Ground-state bootstrap of coupled anharmonic modes

On the whole of ℝ², with ħ = 1, H = ½(p_x² + p_y²) + V and
  V = 2x² + 0.5x⁴ + 2y² + 0.5y⁴ − 0.5xy − 0.25y³.
Bound the ground energy E₀ on both sides.

Bounds, including derived ones, are rounded outwards (lower ones down, upper ones up). Widths, growth factors and percentages come from the printed numbers, and keep two significant digits.

The partial derivatives of V are
  V_x = 2x³ + 4x − 0.5y
  V_y = 2y³ − 0.75y² − 0.5x + 4y
Stationarity, ⟨[H, O]⟩ = 0, gives
  O = xp_x: ⟨p_x²⟩ = 2⟨x⁴⟩ + 4⟨x²⟩ − 0.5⟨xy⟩
  O = yp_y: ⟨p_y²⟩ = 2⟨y⁴⟩ − 0.75⟨y³⟩ − 0.5⟨xy⟩ + 4⟨y²⟩
  O = p_x: 2⟨x³⟩ + 4⟨x⟩ − 0.5⟨y⟩ = 0
  O = p_y: 2⟨y³⟩ − 0.75⟨y²⟩ − 0.5⟨x⟩ + 4⟨y⟩ = 0
So E₀ = ⟨ε⟩, with ε = 1.5x⁴ + 1.5y⁴ − 0.625y³ + 4x² − xy + 4y².

Every state has ⟨O†O⟩ ≥ 0, and the ground state also has ⟨O†[H, O]⟩ ≥ 0, as O cannot lower its energy. For O = ∂_x + W, with a polynomial W, these are ⟨P⟩ ≥ 0 and ⟨N⟩ ≥ 0, where
  P = xV_x + W² − W_x, N = ½V_xx − 2WV_x + 0.5|∇W|², and likewise in the other variables.

From below:
  O = ∂_x + 2.1x − 0.12y: P₁ = 2x⁴ + 8.41x² − 1.004xy + 0.0144y² − 2.1
  O = ∂_y − 0.05 − 0.12x + 2.1y − 0.09y²: P₂ = 2.0081y⁴ + 0.0216xy² − 1.128y³ + 0.0144x² − 1.004xy + 8.419y² + 0.012x − 0.03y − 2.0975
  ε − 0.5P₁ − 0.5P₂ = 0.5x⁴ + 0.49595y⁴ − 0.0108xy² − 0.061y³ − 0.2122x² + 0.004xy − 0.2167y² − 0.006x + 0.015y + 2.09875
This equals 2.043 + vᵀGv, where the positive pivots of G's Gaussian elimination show that it is a sum of squares:
  v = (y², x², y, x, 1), G = [0.49595, 0, −0.0305, −0.0054, −0.11; 0, 0.5, 0, 0, −0.11; −0.0305, 0, 0.0033, 0.002, 0.0075; −0.0054, 0, 0.002, 0.0078, −0.003; −0.11, −0.11, 0.0075, −0.003, 0.05575], pivots ≈ 0.50, 0.50, 0.0014, 0.0058, 0.0024
Hence E₀ ≥ 2.043.

From above:
  O = ∂_x + 2.4x: N₃ = −9.6x⁴ − 16.2x² + 2.4xy + 4.88
  O = ∂_y + 2.4y: N₄ = −9.6y⁴ + 3.6y³ + 2.4xy − 16.2y² − 0.75y + 4.88
  −ε − 0.23N₃ − 0.23N₄ − 0.01V_x − 0.02V_y = 0.708x⁴ + 0.708y⁴ − 0.02x³ − 0.243y³ − 0.274x² − 0.104xy − 0.259y² − 0.03x + 0.0975y − 2.2448
This equals −2.33 + vᵀGv:
  v = (y², xy, x², y, x, 1), G = [0.708, 0, −0.06, −0.1215, 0.041, −0.16; 0, 0.12, 0, −0.041, 0.037, −0.022; −0.06, 0, 0.708, −0.037, −0.01, −0.15; −0.1215, −0.041, −0.037, 0.061, −0.03, 0.04875; 0.041, 0.037, −0.01, −0.03, 0.026, −0.015; −0.16, −0.022, −0.15, 0.04875, −0.015, 0.0852], pivots ≈ 0.71, 0.12, 0.70, 0.023, 0.0071, 0.0065
Hence E₀ ≤ 2.33.

Give weight 1 to x and y and weight 2 to each momentum. Both conditions, for all O up to a total weight, and stationarity, for products of two such O, form a semidefinite program in the moments. Its least and greatest ⟨H⟩ bound E₀, and its duals are checked exactly. The width between the bounds is relative to the zero-point energy, E₀ − min V ≈ 2.15.

constraints | free moments | lower | upper | width | seconds
⟨V⟩ with position moments only | 14 | −0.0001 | none | — | 0.01
weight 2, without ⟨O†[H, O]⟩ ≥ 0 | 11 | 2.05 | none | — | 0.02
weight 2 (8 operators) | 17 | 2.05 | 2.29 | 0.11 | 0.02
weight 3 (16 operators) | 35 | 2.15321 | 2.1571 | 0.0018 | 0.08
weight 4 (30 operators) | 52 | 2.15338746 | 2.153401 | 6.3×10⁻⁶ | 0.3
weight 5 (50 operators) | 85 | 2.15338771 | 2.15338772 | 4.7×10⁻⁹ | 2

Trial states give E₀ ≤ 2.1561 (Hartree product) and E₀ ≤ 2.15338772 (44 oscillator states a variable). The bootstrap's upper bound passes the first at weight 4.

With constraints left out at weight 3, each bound's distance from the opposite end of the best interval, [2.15338771, 2.15338772], grows by the factor in brackets:

restriction | lower | upper
momenta appear in no product | 2.1522 (×6.7) | 2.29 (×37)
no O above weight 2 mixes variables | 2.15319 (×1.1) | 2.1572 (×1.0)
⟨O†[H, O]⟩ ≥ 0 only to weight 2, stationarity kept | 2.05 (×580) | 2.29 (×37)
no O of weight 3 acts on x | 2.103 (×280) | 2.222 (×18)
no O of weight 3 acts on y | 2.102 (×290) | 2.223 (×19)

The same constraints bound other means. The further columns are uncertified.

mean of | certified at weight 3 | a loose optimum at weight 2, without ⟨O†[H, O]⟩ ≥ 0 | Hartree product state
x | [0.00240, 0.00335] | 0.0031 | 0.0029
y | [0.02970, 0.03068] | 0.033 | 0.030
x² | [0.2177, 0.2190] | 0.24 | 0.22
y² | [0.2195, 0.2208] | 0.24 | 0.22
xy | [0.01018, 0.01087] | 0.014 | 0 within 10⁻⁴
x⁴ | [0.1384, 0.1424] | 0.056 | 0.14
p_x² | [1.1472, 1.1507] | 1.06 | 1.15

The covariance of x and y is in [0.01007, 0.01080], so they are correlated. The variance of x is at least 0.217, so the dipole sum rule makes its polarizability at least 4 × 0.217² ≥ 0.188. A Gaussian with variances 0.22 and 0.22, centred at (0, 0.03), gives E₀ ≤ 2.15901, above the best upper bound by 0.26% of the zero-point energy.